Cluster expansion of a lattice gas on the Lieb lattice: how to share the energy among clusters

The infinite Lieb lattice consists of the integer points (x, y) with no odd coordinate (type A) or one (type B), with metric R² = x² + y². Each site has an occupation n = 0 or 1, and H = Σ V nᵢnⱼ + Σ W nᵢnⱼnₖ − Σ μ nᵢ, counting each pair once, with couplings labelled by symmetry class. W acts on every image of the right triangle (0,0), (1,0), (0,1) (4/3 per site).

class | R² | example | pairs per site
1 | 1 | (0,0) to (1,0), A–B | 4/3
2 | 2 | (1,0) to (0,1), B–B | 4/3
3 | 4 | (0,0) to (2,0), A–A | 2/3

Bound the ground-state energy per site, E₀, for (V₁, V₂, V₃, W, μ) = (10, 7, 4, 3, 32), (4, 2, 1, 1, 14) and (4, 2, −1, 1, 11).

With spatial averages θ = ⟨n⟩, P = ⟨nᵢnⱼ⟩ and T = ⟨nᵢnⱼnₖ⟩, the energy per site is E = (4/3)V₁P₁ + (4/3)V₂P₂ + (2/3)V₃P₃ + (4/3)WT − (1/3)μθ_A − (2/3)μθ_B. If a cluster's energy ε averages to E over its symmetry images, then E₀ ≥ min ε. Equal shares divide each coefficient by the number of such terms in the cluster. Optimized shares, from a linear program, move weight between terms that are congruent under the lattice's symmetries. Consistent marginals also allow differences of congruent products that are not in H, which average to zero too. Every bound is checked exactly on all states. The clusters need not be nested, and a site's letter also stands for its value.

sites | cluster | terms in θ_A, θ_B, P₁, P₂, P₃, T | states up to symmetry
5 | a (0,−1), b (0,0), c (1,0), d (2,0), e (0,1) | 2, 3, 4, 2, 1, 2 | 24
8 | a (0,0), b (1,0), c (2,0), d (0,1), e (2,1), f (0,2), g (1,2), k (2,2) | 4, 4, 8, 4, 4, 4 | 51
9 | a (0,−1), b (2,−1), c (−1,0), d (0,0), e (1,0), f (2,0), g (3,0), k (0,1), l (2,1) | 2, 7, 8, 8, 1, 8 | 176
11 | a (1,−2), b (0,−1), c (2,−1), d (−1,0), e (0,0), f (1,0), g (2,0), k (3,0), l (0,1), m (2,1), o (1,2) | 2, 9, 8, 12, 1, 8 | 624

The 5-site cluster can be checked by hand. The table below lists its states up to symmetry, with their sums of the terms in θ_A, θ_B, P₁, P₂, P₃, T, and their energies.
For (10, 7, 4, 3, 32), equal shares for (θ_A, θ_B, P₁, P₂, P₃, T) are (−16/3, −64/9, 10/3, 14/3, 8/3, 2), which gives ε₁ ≥ −176/9. Adding 2(a + e) − 4c + (8/3)d − (8/3)b − (14/9)cd − (2/3)(ab + be) + (26/9)bc, which averages to 0, gives ε₁′ ≥ −116/9.
For (4, 2, 1, 1, 14), equal shares are (−7/3, −28/9, 4/3, 4/3, 2/3, 2/3), which gives ε₂ ≥ −77/9. Adding (4/9)(a + e) − (8/9)c + d − b, which averages to 0, gives ε₂′ ≥ −20/3.
For (4, 2, −1, 1, 11), equal shares are (−11/6, −22/9, 4/3, 4/3, −2/3, 2/3), which gives ε₃ ≥ −121/18. Adding (11/18)(a + e) − (11/9)c + (1/6)d − (1/6)b, which averages to 0, gives ε₃′ ≥ −16/3.

abcde | sums of its terms | 9ε₁ | 9ε₁′ | 9ε₂ | 3ε₂′ | 18ε₃ | 6ε₃′
00000 | 0, 0, 0, 0, 0, 0 | 0 | 0 | 0 | 0 | 0 | 0
00001 | 0, 1, 0, 0, 0, 0 | −64 | −46 | −28 | −8 | −44 | −11
00010 | 1, 0, 0, 0, 0, 0 | −48 | −24 | −21 | −4 | −33 | −10
00011 | 1, 1, 0, 0, 0, 0 | −112 | −70 | −49 | −12 | −77 | −21
00100 | 0, 1, 0, 0, 0, 0 | −64 | −100 | −28 | −12 | −44 | −22
00101 | 0, 2, 0, 1, 0, 0 | −86 | −104 | −44 | −16 | −64 | −25
00110 | 1, 1, 1, 0, 0, 0 | −82 | −108 | −37 | −12 | −53 | −24
00111 | 1, 2, 1, 1, 0, 0 | −104 | −112 | −53 | −16 | −73 | −27
01000 | 1, 0, 0, 0, 0, 0 | −48 | −72 | −21 | −10 | −33 | −12
01001 | 1, 1, 1, 0, 0, 0 | −82 | −94 | −37 | −14 | −53 | −15
01010 | 2, 0, 0, 0, 1, 0 | −72 | −72 | −36 | −12 | −78 | −26
01011 | 2, 1, 1, 0, 1, 0 | −106 | −94 | −52 | −16 | −98 | −29
01100 | 1, 1, 1, 0, 0, 0 | −82 | −116 | −37 | −18 | −53 | −26
01101 | 1, 2, 2, 1, 0, 1 | −56 | −78 | −35 | −16 | −37 | −17
01110 | 2, 1, 2, 0, 1, 0 | −76 | −100 | −40 | −16 | −74 | −32
01111 | 2, 2, 3, 1, 1, 1 | −50 | −62 | −38 | −14 | −58 | −23
10001 | 0, 2, 0, 0, 0, 0 | −128 | −92 | −56 | −16 | −88 | −22
10011 | 1, 2, 0, 0, 0, 0 | −176 | −116 | −77 | −20 | −121 | −32
10101 | 0, 3, 0, 2, 0, 0 | −108 | −108 | −60 | −20 | −84 | −28
10111 | 1, 3, 1, 2, 0, 0 | −126 | −116 | −69 | −20 | −93 | −30
11001 | 1, 2, 2, 0, 0, 0 | −116 | −116 | −53 | −18 | −73 | −18
11011 | 2, 2, 2, 0, 1, 0 | −140 | −116 | −68 | −20 | −118 | −32
11101 | 1, 3, 3, 2, 0, 2 | −30 | −40 | −33 | −14 | −21 | −8
11111 | 2, 3, 4, 2, 1, 2 | −24 | −24 | −36 | −12 | −42 | −14

For (10, 7, 4, 3, 32), take particles only at (0,0), (1,0), (1,2), with periods (2,2), (2,−2) (6-site √2×√2 cell). Its moments (θ_A, θ_B, P₁, P₂, P₃, T) are (1/2, 1/2, 1/4, 0, 0, 0), so E₀ ≤ −38/3. The table gives a lowest state of each cluster under equal shares, and its lower bounds. Gaps, in brackets, are relative to the ordering energy (a uniformly random configuration’s energy minus this one’s), −55/6 + 38/3 = 7/2. An entry “same” repeats the bound to its left.

sites | lowest state | equal | optimized | marginals
5 | 10011 | −176/9 (197%) | −116/9 (6.3%) | same
8 | 00111100 | −38/3 | same | same
9 | 110100111 | −313/21 (64%) | −116/9 (6.3%) | same
11 | 10111001011 | −133/9 (60%) | −116/9 (6.3%) | −38/3

So E₀ = −38/3. On 5 sites equal shares pick 10011, which, averaged over the cluster's symmetries, gives ⟨c⟩ = 0 but ⟨a⟩ = 1, although these are congruent. On 11 sites optimized shares still allow 01101010110 (1/3) and 10111101011 (2/3), which give ⟨bm⟩ = 1/3 but ⟨ad⟩ = 2/3.

For (4, 2, 1, 1, 14), take vacancies on type A and particles on type B. Its moments are (0, 1, 0, 1, 0, 0), so E₀ ≤ −20/3. Gaps, in brackets, are relative to the ordering energy, −14/3 + 20/3 = 2. Consistent marginals gain nothing over optimized shares on these clusters.

sites | lowest state | equal | optimized
5 | 10011 | −77/9 (94%) | −20/3
8 | 01011010 | −20/3 | same
9 | 110100111 | −7 (17%) | −20/3
11 | 10111001011 | −7 (17%) | −20/3

So E₀ = −20/3. On 5 sites equal shares pick 10011, which gives ⟨b⟩ = 0 but ⟨d⟩ = 1.

For (4, 2, −1, 1, 11), take vacancies only where y ≡ 1 mod 2 (3-site cell). Its moments are (1, 1/2, 1/2, 0, 1, 0), so E₀ ≤ −16/3. Gaps, in brackets, are relative to the ordering energy, −7/2 + 16/3 = 11/6. Consistent marginals gain nothing over optimized shares on these clusters.

sites | lowest state | equal | optimized
5 | 10011 | −121/18 (76%) | −16/3
8 | 10111101 | −16/3 | same
9 | 110101011 | −41/7 (29%) | −16/3
11 | 10011011001 | −169/27 (51%) | −16/3

So E₀ = −16/3.

The linear programs for the two largest clusters took 0.07 s on 9 sites and 0.3 s on 11 sites.